Lowest energy at 5/2 flux quanta per cell in an oblique lattice with plane group p1

A spinless charge in the infinite plane has H = (−i∇ − A)² + V, with

V = −0.05 C₁ + 0.05 C₂ + 0.05 C₃
C₁ = sin x
C₂ = cos y
C₃ = cos(x − y)

The coordinates are the phases bᵢ·r of the cell's reciprocal basis, so ∇² = ∂x² + 0.5∂x∂y + 1.5∂y², with energies in units of ħ²b₁²/2m. Reciprocal vectors G = (h, j) have integer entries, and |G|² = h² + 0.5hj + 1.5j². Lengths are in units of 1/b₁. The field B = curl A is uniform, and B times the cell's area is 2π × 5/2. Bound the bottom E₀ of the spectrum.

Bounds are rounded outwards (lower ones down, upper ones up) unless marked ≈, and the factors exp(−X/2) and √(1 − exp(−X)) below are rounded up. Percentages come from the printed numbers.

The cell's area is 4π²/√1.4375, so B ≈ 0.47705018, and without V the Landau levels are (2n + 1)B. Term by term V ≥ −(0.05×1 + 0.05×1 + 0.05×1) = −0.15, and subdividing the cell proves V ≥ v = −0.13. Hence E₀ ≥ B + v ≥ 0.3470. By the diamagnetic inequality, E₀ is also at least its value with no field, which plane waves put above −0.0028. To mix the two, let K = (−i∇ − A)² ≥ B and write H = 0.9K + (0.1K + V). The bracket is at least the bottom of −0.1∇² + V, which plane waves put above −0.0261. So E₀ ≥ 0.9B − 0.0261 ≥ 0.4032, better than either.

Let P project on the lowest Landau level. It turns a wave exp(iG·r) into exp(−X/2) times a unitary, with X = |G|²/2B. These are the waves of V and V²:

wave | G² | sum of coefficients' sizes ≤ | X | exp(−X/2) ≤
C₁ | 1 | 1 | 1.048 | 0.593
C₂ | 1.5 | 1 | 1.572 | 0.456
C₃ | 2 | 1 | 2.096 | 0.351
C₄ = cos x | 1 | 1 | 1.048 | 0.593
C₅ = sin y | 1.5 | 1 | 1.572 | 0.456
C₆ = sin(x − y) | 2 | 1 | 2.096 | 0.351
C₇ = sin(x + y) | 3 | 1 | 3.144 | 0.208
C₈ = cos 2x | 4 | 1 | 4.192 | 0.123
C₉ = sin(2x − y) | 4.5 | 1 | 4.72 | 0.095
C₁₀ = cos(x − 2y) | 6 | 1 | 6.29 | 0.044
C₁₁ = cos 2y | 6 | 1 | 6.29 | 0.044
C₁₂ = cos(2x − 2y) | 8 | 1 | 8.38 | 0.016

So ‖PVP‖ ≤ 0.05×0.593 + 0.05×0.456 + 0.05×0.351 = 0.07. Each wave leaks out of the level with amplitude √(1 − exp(−X)), so the squared coupling to higher levels is at most (0.05×0.806 + 0.05×0.891 + 0.05×0.937)² ≤ 0.01735. It's also at most ‖PV²P‖, and
V² = 0.00375 + 0.0025 C₄ − 0.0025 C₅ − 0.0025 C₆ − 0.0025 C₇ − 0.00125 C₈ − 0.0025 C₉ + 0.0025 C₁₀ + 0.00125 C₁₁ + 0.00125 C₁₂
makes that at most 0.00375 + 0.0025×0.593 + 0.0025×0.456 + 0.0025×0.351 + 0.0025×0.208 + 0.00125×0.123 + 0.0025×0.095 + 0.0025×0.044 + 0.00125×0.044 + 0.00125×0.016 ≤ 0.00835. The two blocks of H are at least B − 0.07 ≥ 0.40705 and 3B + v ≥ 1.30115. The 2×2 matrix with that diagonal and squared coupling 0.00835 gives E₀ ≥ 0.3978, which is no improvement. From above, the level's Gaussian state damps each wave by exp(−X). Centred at (1/2, 7/6)π, where C₁ ≈ 1.00, C₂ ≈ −0.87 and C₃ ≈ −0.50, it gives E₀ ≤ 0.4475.

The unitaries for (1, 0) and (0, 1) commute up to exp(±2πi × 2/5), so they reduce to 5×5 clock and shift matrices, times phases exp(iθ₁) and exp(iθ₂). Now let P keep N levels. At each θ, Ritz's method gives an upper bound. Any E < (2N + 1)B + v is a lower one if no eigenvalue falls below it on subtracting [PV²P − (PVP)²]/[(2N + 1)B + v − E] (Schur). The best state's energy is stationary in θ, so a grid of half-spacing δ misses it by at most ½Σ|V(G)|(|h| + |j|)²δ² ≈ 0.150δ², an allowance that the lower bounds include.

N | (2N + 1)B + v | E₀ ≥ | E₀ ≤ | width/(B − E₀) | allowance for θ | time
1 | 1.30 | 0.4364 | 0.4398 | 8.7% | 2.0×10⁻⁵ | 0.4 s
2 | 2.26 | 0.4377 | 0.4389 | 3.1% | 2.0×10⁻⁵ | 0.4 s
4 | 4.16 | 0.43800 | 0.43811 | 0.28% | 2.3×10⁻⁶ | 0.8 s
8 | 7.98 | 0.4380100 | 0.4380127 | 0.0069% | 2.3×10⁻⁶ | 1.5 s

So 0.4380100 ≤ E₀ ≤ 0.4380127, and the lattice lowers the energy by between 0.0390374 and 0.0390402. The lowest level's upper bound alone finds 95% of the proved 0.0390374. At other fields:

flux quanta | B | E₀ | B − E₀
0 | 0 | [−0.0028, −0.0027] | [0.0027, 0.0028]
2 | 0.38164 | [0.3476, 0.3478] | [0.0338, 0.0341]
5/2 | 0.47705018 | [0.4380100, 0.4380127] | [0.0390374, 0.0390402]
6 | 1.14492 | [1.0736, 1.0738] | [0.0711, 0.0714]